Order of two Bloch levels at X in an orthorhombic lattice with space group Pnnn

A particle in the infinite continuum has H = −∇² + V, with

V = 0.4 C₁ + 0.2 C₂ − 0.4 C₃
C₁ = sin x sin z
C₂ = sin y sin z
C₃ = cos x cos y cos z

The coordinates are the phases bᵢ·r of the cell's reciprocal basis, so ∇² = ∂x² + 1.5∂y² + 0.5∂z², with energies in units of ħ²b₁²/2m. Reciprocal vectors G = (h, j, l) have integer entries, and |G|² = h² + 1.5j² + 0.5l².

At Bloch vector k = (1/2, 0, 0), sector A is even under (x, y, z) → (−x, −y, −z), and odd under (−x, y + π, z + π). Sector B is odd under (−x, −y, −z) and (−x, y + π, z + π). Bound their lowest levels, E_A and E_B, and Δ = E_B − E_A.

Bounds are rounded outwards (lower ones down, upper ones up). Percentages, and bounds on Δ for this V, come from the printed numbers.

Term by term V ≥ −(0.4×1 + 0.2×1 + 0.4×1) = −1, and subdividing the cell proves V ≥ v = −0.601.

Sector A has symmetrized waves of kinetic energy 0.75, 1.75, 2.25, …, of which 18 are needed.

function | kinetic energy t | mean square
f₁ = cos(x/2) cos z | 0.75 | 1/4
f₂ = cos(x/2) cos y | 1.75 | 1/4
f₃ = sin(x/2) sin(y + z) | 2.25 | 1/4
f₄ = sin(x/2) sin(y − z) | 2.25 | 1/4
f₅ = sin(x/2) sin 2z | 2.25 | 1/4
f₆ = cos(3x/2) cos z | 2.75 | 1/4
f₇ = cos(3x/2) cos y | 3.75 | 1/4
f₈ = cos(x/2) cos(y + 2z) | 3.75 | 1/4
f₉ = cos(x/2) cos(y − 2z) | 3.75 | 1/4
f₁₀ = sin(3x/2) sin(y + z) | 4.25 | 1/4
f₁₁ = sin(3x/2) sin(y − z) | 4.25 | 1/4
f₁₂ = sin(3x/2) sin 2z | 4.25 | 1/4
f₁₃ = cos(3x/2) cos(y + 2z) | 5.75 | 1/4
f₁₄ = cos(3x/2) cos(y − 2z) | 5.75 | 1/4
f₁₅ = cos(x/2) cos(2y + z) | 6.75 | 1/4
f₁₆ = cos(x/2) cos(2y − z) | 6.75 | 1/4
f₁₇ = cos(3x/2) cos(2y + z) | 8.75 | 1/4
f₁₈ = cos(3x/2) cos(2y − z) | 8.75 | 1/4

C₁f₁ = (1/4) f₅ + (1/4) f₁₂
C₂f₁ = −(1/4) f₈ + (1/4) f₉
C₃f₁ = (1/4) f₂ + (1/4) f₇ + (1/8) f₈ + (1/8) f₉ + (1/8) f₁₃ + (1/8) f₁₄
Vf₁ = −0.1 f₂ + 0.1 f₅ − 0.1 f₇ − 0.1 f₈ + 0.1 f₁₂ − 0.05 f₁₃ − 0.05 f₁₄
C₁f₂ = (1/4) f₃ − (1/4) f₄ + (1/4) f₁₀ − (1/4) f₁₁
C₂f₂ = −(1/4) f₁₅ + (1/4) f₁₆
C₃f₂ = (1/4) f₁ + (1/4) f₆ + (1/8) f₁₅ + (1/8) f₁₆ + (1/8) f₁₇ + (1/8) f₁₈
Vf₂ = −0.1 f₁ + 0.1 f₃ − 0.1 f₄ − 0.1 f₆ + 0.1 f₁₀ − 0.1 f₁₁ − 0.1 f₁₅ − 0.05 f₁₇ − 0.05 f₁₈

So f₁ has energy θ = 0.75, and squared couplings (after normalization) w₂ = 0.1² = 0.01, w₅ = 0.1² = 0.01, w₇ = 0.1² = 0.01, w₈ = 0.1² = 0.01, w₁₂ = 0.1² = 0.01, w₁₃ = 0.05² = 0.0025 and w₁₄ = 0.05² = 0.0025. Orthogonal to f₁ and f₂, H ≥ t + v ≥ 2.25 − 0.601 = 1.649. So E = 0.7164 is a lower bound if the Schur complement of H − E on f₁ and f₂ is nonnegative. Each other function lowers that by at most the product of its couplings over t + v − E, which leaves 1/4 × [[a, b], [b, c]], with
a = 0.0336 − 0.01/0.9326 − 0.02/2.4326 − 0.01/2.9326 − 0.005/4.4326 ≥ 0.01011
c = 1.0336 − 0.02/0.9326 − 0.01/1.4326 − 0.02/2.9326 − 0.01/5.4326 − 0.005/7.4326 ≥ 0.99584
b = −0.1
As a > 0 and ac ≥ b², E_A ≥ 0.7164. From above, f₁ + u f₂ has energy (0.75 − 0.2 u + 1.75 u²)/(1 + u²), and u = 0.099 gives E_A ≤ 0.7401.

Sector B starts at t = 0.25, 0.75, 1.75, …, of which 15 are needed.

function | t | mean square
g₁ = sin(x/2) | 0.25 | 1/2
g₂ = cos(x/2) sin z | 0.75 | 1/4
g₃ = cos(x/2) sin y | 1.75 | 1/4
g₄ = sin(3x/2) | 2.25 | 1/2
g₅ = sin(x/2) cos(y + z) | 2.25 | 1/4
g₆ = sin(x/2) cos(y − z) | 2.25 | 1/4
g₇ = sin(x/2) cos 2z | 2.25 | 1/4
g₈ = cos(3x/2) sin z | 2.75 | 1/4
g₉ = cos(x/2) sin(y + 2z) | 3.75 | 1/4
g₁₀ = cos(x/2) sin(y − 2z) | 3.75 | 1/4
g₁₁ = sin(3x/2) cos(y + z) | 4.25 | 1/4
g₁₂ = sin(3x/2) cos(y − z) | 4.25 | 1/4
g₁₃ = sin(3x/2) cos 2z | 4.25 | 1/4
g₁₄ = cos(3x/2) sin(y + 2z) | 5.75 | 1/4
g₁₅ = cos(3x/2) sin(y − 2z) | 5.75 | 1/4

C₁g₁ = (1/2) g₂ − (1/2) g₈
C₂g₁ = −(1/2) g₅ + (1/2) g₆
C₃g₁ = −(1/4) g₅ − (1/4) g₆ + (1/4) g₁₁ + (1/4) g₁₂
Vg₁ = 0.2 g₂ + 0.2 g₆ − 0.2 g₈ − 0.1 g₁₁ − 0.1 g₁₂
C₁g₂ = (1/4) g₁ + (1/4) g₄ − (1/4) g₇ − (1/4) g₁₃
C₂g₂ = (1/2) g₃ − (1/4) g₉ − (1/4) g₁₀
C₃g₂ = (1/8) g₉ − (1/8) g₁₀ + (1/8) g₁₄ − (1/8) g₁₅
Vg₂ = 0.1 g₁ + 0.1 g₃ + 0.1 g₄ − 0.1 g₇ − 0.1 g₉ − 0.1 g₁₃ − 0.05 g₁₄ + 0.05 g₁₅

Here θ = 0.25, and w₂ = 0.2²/2 = 0.02, w₆ = 0.2²/2 = 0.02, w₈ = 0.2²/2 = 0.02, w₁₁ = 0.1²/2 = 0.005 and w₁₂ = 0.1²/2 = 0.005. Keeping g₁ and g₂, with E = 0.185 below 1.75 − 0.601:
a = 0.065 − 0.02/1.464 − 0.02/1.964 − 0.01/3.464 ≥ 0.0382
c = 0.2825 − 0.005/0.964 − 0.015/1.464 − 0.005/2.964 − 0.005/3.464 − 0.0025/4.964 ≥ 0.2634
b = 0.1
As a > 0 and ac ≥ b², E_B ≥ 0.185. From above, g₁ + u g₂ has energy (0.25 + 0.2 u + 0.375 u²)/(1 + 0.5 u²), and u = −0.37 gives E_B ≤ 0.213.

So far −0.5551 ≤ Δ ≤ −0.5034, which already puts B lower. Now let P project on a sector's n functions of least kinetic energy, listed above or not. Ritz's upper bound ignores the rest. Schur's lower bound keeps the couplings to them, but lowers V to −0.601 among them. Aronszajn's lowers W = V + 0.601 ≥ 0 to WP(PWP)⁻¹PW, and also bounds the second level, which Temple's inequality needs.

sector | n | Ritz (upper) | Schur | Aronszajn | Temple | (upper − best lower)/splitting | time
A | 1 | 0.750 | 0.704 | 0.707 | 0.623 | 8.1% | 25 ms
A | 5 | 0.734 | 0.720 | 0.721 | 0.696 | 2.4% | 5 ms
A | 12 | 0.7242 | 0.7228 | 0.7229 | 0.7184 | 0.24% | 12 ms
A | 32 | 0.723056 | 0.723039 | 0.723040 | 0.722923 | 0.0030% | 13 ms
A | 77 | 0.72304104 | 0.72304099 | 0.72304099 | 0.72304044 | 9.4×10⁻⁶% | 19 ms
B | 1 | 0.25 | 0.04 | 0.06 | −0.55 | 36% | 5 ms
B | 3 | 0.213 | 0.185 | 0.186 | 0.115 | 5.1% | 5 ms
B | 7 | 0.203 | 0.189 | 0.189 | 0.146 | 2.6% | 5 ms
B | 17 | 0.191950 | 0.191917 | 0.191918 | 0.191527 | 0.0060% | 6 ms
B | 41 | 0.1919226 | 0.1919199 | 0.1919199 | 0.1918769 | 0.00051% | 10 ms

Hence −0.53112114 ≤ Δ ≤ −0.53111839, and B is lower. Among all the levels at this k (uncertified), E_A is shared by bands 3 and 4 and E_B is shared by bands 1 and 2.

First-order perturbation theory gives Δ = −0.5. Second order gives 0.75 − 0.01/1 − 0.01/1.5 − 0.02/3 − 0.01/3.5 − 0.005/5 ≈ 0.7228095 for A, which is provably too low, by about 0.044% of |Δ|. For B it gives 0.25 − 0.02/0.5 − 0.02/2 − 0.02/2.5 − 0.01/4 ≈ 0.1895000, which is provably too low, by about 0.46% of |Δ|.

By Hellmann–Feynman, ⟨C⟩ is a level's slope in that term's amplitude. Every term has mean 0 in f₁ and g₁. The means in the converged states are uncertified, and the last column is proved.

term | mean in state A | in state B | Δ without the term
C₁ | −0.05 | −0.22 | [−0.495, −0.494]
C₂ | −0.02 | −0.05 | [−0.528, −0.527]
C₃ | 0.08 | 0.03 | [−0.541, −0.540]